Sums of squares for the gap of a 5-state chain with a matrix-product ground state

On an infinite chain with the states |0⟩, |1⟩, |2⟩, |3⟩, |4⟩, Ω has amplitudes ⋯A(s₁)A(s₂)⋯, where
A(0) = [[1,0,0], [0,1,0], [0,0,−2]]
A(1) = [[1,0,0], [0,1,0], [0,0,1]]
A(2) = [[0,1,0], [0,0,1], [−2,0,0]]
A(3) = [[0,0,1], [−1,0,0], [0,1,0]]
A(4) = [[0,0,1], [1,0,0], [0,2,0]]
In H = Σhᵢ, each h = 2P₁ + P₂ + 2P₃ acts on 2 adjacent sites. The P's project on the spans of these vectors:
P₁: |01⟩ − |10⟩; |01⟩ + |10⟩ + |11⟩ − |24⟩ + |32⟩; |00⟩ + |10⟩ − 2|11⟩; |00⟩ + 2|23⟩ − |24⟩ − |42⟩; |11⟩ − |23⟩ + 2|24⟩ + 3|32⟩ − |42⟩
P₂: |12⟩ − |21⟩; |12⟩ − |43⟩; |02⟩ + |12⟩ − |20⟩ + |33⟩ + |34⟩ − 2|44⟩; 2|02⟩ + |12⟩ + 2|20⟩ − |33⟩ − |34⟩ − |44⟩; |12⟩ + |20⟩ − 4|33⟩ + 2|34⟩ − |44⟩
P₃: |13⟩ − |31⟩; |14⟩ − |41⟩; |13⟩ − |14⟩ − |30⟩ + |40⟩; |03⟩ + |04⟩ + |13⟩ + |14⟩ + |30⟩ + |40⟩; 2|03⟩ − |04⟩ − |30⟩ − |31⟩ + |40⟩; |03⟩ + |13⟩ − |14⟩ − 3|22⟩ + |31⟩ − |40⟩ − |41⟩
Bound the bulk gap Δ.

All bounds are rounded outwards (lower ones down, upper ones up). The percentage width comes from the printed bounds.

The entries of A(s₁)A(s₂) give the 2-site states that occur in Ω:
(1,1): |00⟩ + |01⟩ + |10⟩ + |11⟩ − |23⟩ + |24⟩ − 2|32⟩ − 2|42⟩
(1,2): |02⟩ + |12⟩ + |20⟩ + |21⟩ + |33⟩ + 2|34⟩ + |43⟩ + 2|44⟩
(1,3): |03⟩ + |04⟩ + |13⟩ + |14⟩ + |22⟩ − 2|30⟩ + |31⟩ − 2|40⟩ + |41⟩
(2,1): −|03⟩ + |04⟩ − |13⟩ + |14⟩ − 2|22⟩ − |30⟩ − |31⟩ + |40⟩ + |41⟩
(2,2): |00⟩ + |01⟩ + |10⟩ + |11⟩ + |23⟩ + 2|24⟩ − |32⟩ + |42⟩
(2,3): |02⟩ + |12⟩ − 2|20⟩ + |21⟩ − |33⟩ − |34⟩ + |43⟩ + |44⟩
(3,1): 4|02⟩ − 2|12⟩ − 2|20⟩ − 2|21⟩ − |33⟩ + |34⟩ − 2|43⟩ + 2|44⟩
(3,2): −2|03⟩ − 4|04⟩ + |13⟩ + 2|14⟩ − 2|22⟩ + |30⟩ + |31⟩ + 2|40⟩ + 2|41⟩
(3,3): 4|00⟩ − 2|01⟩ − 2|10⟩ + |11⟩ − 2|23⟩ − 2|24⟩ + |32⟩ + 2|42⟩
They span 9 of 25 dimensions. Products of length 2 span all 3×3 matrices and 3 sites have exactly 9 zero-energy states. So on any longer stretch those differ only by their end indices, and Ω is the infinite chain's only one.

The transfer map E(X) = ΣA(s)XA(s)ᵀ is [[2,1,2], [2,2,1], [4,5,5]] on X₁₁,X₂₂,X₃₃ and [[2,1,0], [1,−1,−2], [−2,3,−1]] on X₁₂,X₂₃,X₃₁ (likewise transposed). From (x − 8)(x² − x + 1)(x³ + 2x − 19)² = 0 its top eigenvalue is λ = 8, with left eigenvector L = diag(1, 1, 1) and right R = diag(13, 10, 34). The next in modulus is 2.80e^(±0.64πi), so the correlation length is 0.953.

One site has density matrix [[159,−45,0,0,0], [−45,57,0,0,0], [0,0,96,0,0], [0,0,0,57,41], [0,0,0,41,87]]/456. A single mode Σₓe^(ikx)(Oₓ − ⟨O⟩)Ω is orthogonal to Ω, so Δ is at most its energy f/S, where f and S are the Fourier sums over all x of ⟨O₀†HOₓ⟩ and of the connected Cₓ = ⟨O₀†Oₓ⟩. Cₓ and S come from unrounded values. The 9 best distinct bounds from the |s⟩⟨t|, with k the best multiple of π/2 or π/3 for each O:
O | ⟨O⟩ | C₀, C₁, C₂ | f | k | S | Δ ≤
|0⟩⟨2| | 0 | 4/19, −27/608, −0.0243 | 0.366 − 0.149 cos k | π/2 | 0.256 | 1.43
|0⟩⟨3| | 0 | 1/8, −25/1216, −43/14592 | 0.219 − 0.0342 cos k | 2π/3 | 0.158 | 1.50
|0⟩⟨4| | 0 | 29/152, −45/1216, −23/1824 | 0.332 − 0.0573 cos k | 2π/3 | 0.256 | 1.41
|2⟩⟨0| | 0 | 53/152, −27/608, −0.0243 | 0.476 − 0.0417 cos k | 2π/3 | 0.446 | 1.12
|2⟩⟨1| | 0 | 1/8, 1/38, −67/14592 | 0.189 + 0.0533 cos k | π/2 | 0.136 | 1.39
|2⟩⟨2| | 4/19 | 60/361, −0.00978, −0.00176 | 0.298 + 0.0737 cos k | π | 253/1387 | 1.23
|4⟩⟨0| | 0 | 53/152, −45/1216, −23/1824 | 0.608 + 0.00650 cos k | 2π/3 | 0.414 | 1.47
|4⟩⟨1| | 0 | 1/8, 29/1216, −13/3648 | 0.217 + 0.0104 cos k | 0 | 0.167 | 1.37
|4⟩⟨2| | 0 | 4/19, −71/1824, −0.0108 | 0.3380 − 0.1019 cos k | π/2 | 0.2297 | 1.48
Optimizing a plane wave of one tensor B that replaces the A's on 1, 2, 3 sites (36, 180, 900 parameters, 10 s) gives Δ ≤ 0.274, 0.215, 0.208 at k = 0.

Lower bounds. Let εₘ be the least nonzero level of m consecutive terms with open ends. Terms more than 1 apart commute, so their products are ≥ 0, and ‖h‖ ≤ 2. Squaring the block and adding its translates, as Knabe did, then gives Δ ≥ (mεₘ − 2)/(m − 1), which no length below makes positive. More flexibly, a semidefinite program makes Σᵢⱼhᵢhⱼ/(m − |i − j|) − γΣhᵢ/m + Y⊗1 − 1⊗Y ≥ 0 on the block, where Y acts on the excited states of m − 1 terms, within each class of strings that they connect. Over all translates Y cancels and only distant products are missing, so H² ≥ γH and Δ ≥ γ.
m | largest matrix | εₘ ≥ | unknowns in Y | γ | seconds
2 | 42 | 0.0989 | 51 | fails (≈ −0.98) | 0.09
3 | 209 | 0.1540 | 2301 | 0.124 | 7

What mattered at m = 3. Each version of that inequality is limited by a worst block state (uncertified), whose products at distance 0, 1, … add up to about the best γ, in units of its energy. With Y = 0 it has 23, 54, 23% of its energy on successive terms, whereas Y forces equal shares.
version | % of its energy in the leading parts of h | products by distance | γ
Y = 0 | P₂: 39, P₃: 34, P₁: 27 | 1.607, −2.191, 0.132 | none
no products beyond distance 1 | P₂: 38, P₁: 31, P₃: 31 | 1.623, −1.954 | none
full | P₂: 51, P₁: 27, P₃: 22 | 1.486, −1.554, 0.192 | 0.124
The best trial state puts 24, 58, 18% of its energy in P₁, P₂, P₃.

So 0.124 ≤ Δ ≤ 0.208, a width of 40% of the upper bound. A ring of 6 sites has gap 0.212 (uncertified), but these bounds are for the infinite chain.